Casimir inequalities for a spin-(3/2, ½, ½, ½, ½) Heisenberg strip with five sites and two squares per cell

Each cell n ∈ ℤ has spins aₙ, bₙ, cₙ, dₙ and fₙ of lengths 3/2, ½, ½, ½ and ½ (ħ = 1), and

H = Σₙ [aₙ·bₙ + fₙ·aₙ₊₁ + 2 (aₙ·cₙ + cₙ·aₙ₊₁ + cₙ·dₙ) + bₙ·dₙ + dₙ·fₙ].

Bound the ground-state energy per cell, e, in exact rationals by adding angular momenta.

Bounds and percentage ranges are rounded outwards (lower ends down, upper ends up), but a fraction's decimal after ≈ is rounded to the nearest. The gap and percentages come from the printed bounds.

Averaged over n, let x = ⟨aₙ·bₙ + fₙ·aₙ₊₁⟩/2, y = ⟨aₙ·cₙ + cₙ·aₙ₊₁⟩/2, z = ⟨bₙ·dₙ + dₙ·fₙ⟩/2 and u = ⟨cₙ·dₙ⟩, so that e = 2x + 4y + 2z + 2u. A block here is two groups of spins, with one coupling inside each and one between them. The pairs in a group of total length A add up to [A(A + 1) − Σs(s + 1)]/2, and groups of lengths A ≥ B have a scalar product in [−B(A + 1), AB]. A block's lowest level, averaged over its images under the lattice's symmetries, is a linear inequality on the means, and a linear program combines these.

Single bonds give x ≥ −5/4, y ≥ −5/4, z ≥ −3/4 and u ≥ −3/4, so e ≥ −5/2 − 5 − 3/2 − 3/2 = −21/2 = −10.5.

Blocks of three spins:
- f₁·(d₁ + a₂) ≥ −½×(2 + 1), so x + z ≥ −3/2 (the last optimum had −2).
- c₁·(a₁ + a₂) ≥ −½×(3 + 1), so y ≥ −1 (was −5/4).
- c₁·(a₁ + d₁) ≥ −½×(2 + 1), so y + u ≥ −3/2 (was −2).
Then e = 2(x + z) + 2y + 2(y + u) ≥ −3 − 2 − 3 = −8. An optimal point is x = −1, y = −1, z = −1/2, u = −1/2.

Blocks of four spins:
- c₁·(a₁ + d₁ + a₂) ≥ −½×(7/2 + 1), so 2y + u ≥ −9/4 (was −5/2).
Then e = 2(x + z) + 2(2y + u) ≥ −3 − 9/2 = −15/2 = −7.5. An optimal point is x = −5/4, y = −3/4, z = −1/4, u = −3/4. Such blocks of five or six gain nothing in x, y, z and u alone.

All two-group blocks of up to six among seven consecutive spins (ordered a₁, b₁, c₁, d₁, f₁, a₂, …), with 19 unknowns, stay at −15/2.

From above, take products of blocks in which two groups at full length are coupled to their least total spin. The projection theorem gives the moments, and a bond between blocks has their product. Periods of 1 and 2 cells were searched.
- Single spins, repeated every cell: point a₁, d₁ up and b₁, c₁, f₁ down. Then x = −3/4, y = −3/4, z = −1/4 and u = −1/4, so e ≤ −11/2 = −5.5.
- Pairs: nothing lower was found.
- Up to five spins, repeated every two cells: couple a₂ + d₂ + a₃ (spin 7/2) with c₂ + f₂ (spin 1) to total spin 5/2, pointing up, so that, for example, ⟨c₂·d₂⟩ = −9/28, ⟨a₂·c₂⟩ = −27/28, ⟨dᶻ₂⟩ = 45/98, ⟨aᶻ₂⟩ = 135/98 and ⟨cᶻ₂⟩ = −5/14; point d₁ up and b₁, c₁, f₁, b₂ down. Then x = (−3×135/196 − 27/28)/4 = −297/392, y = (−2×135/196 − 2×27/28)/4 = −81/98, z = (−2×1/4 − 9/28 − 45/196)/4 = −103/392 and u = (−1/4 − 9/28)/2 = −2/7, so e ≤ −290/49 ≈ −5.9184.

Numerically, weighted clusters of 11 spins certify e ≥ −7.259 (0.4 s for the best cluster tried), and a matrix-product state of bond dimension 32 certifies e ≤ −7.111 (0.9 s). The gap between the rational bounds −15/2 and −290/49 is 1.58, about 22% of |e| ≈ 7.111. By the numerical bounds, the rational lower bound's own error is 15 to 25% of that gap.

The matrix-product state has x = −1.052, y = −0.907, z = −0.363 and u = −0.327 (uncertified). Its excess over −15/2, which includes its own error, is the sum of each inequality's slack times its multiplier:

inequality | slack | multiplier | product
x + z ≥ −3/2 | 0.085 | 2 | 0.170
2y + u ≥ −9/4 | 0.109 | 2 | 0.218

These products, from the rounded means, add up to 0.388.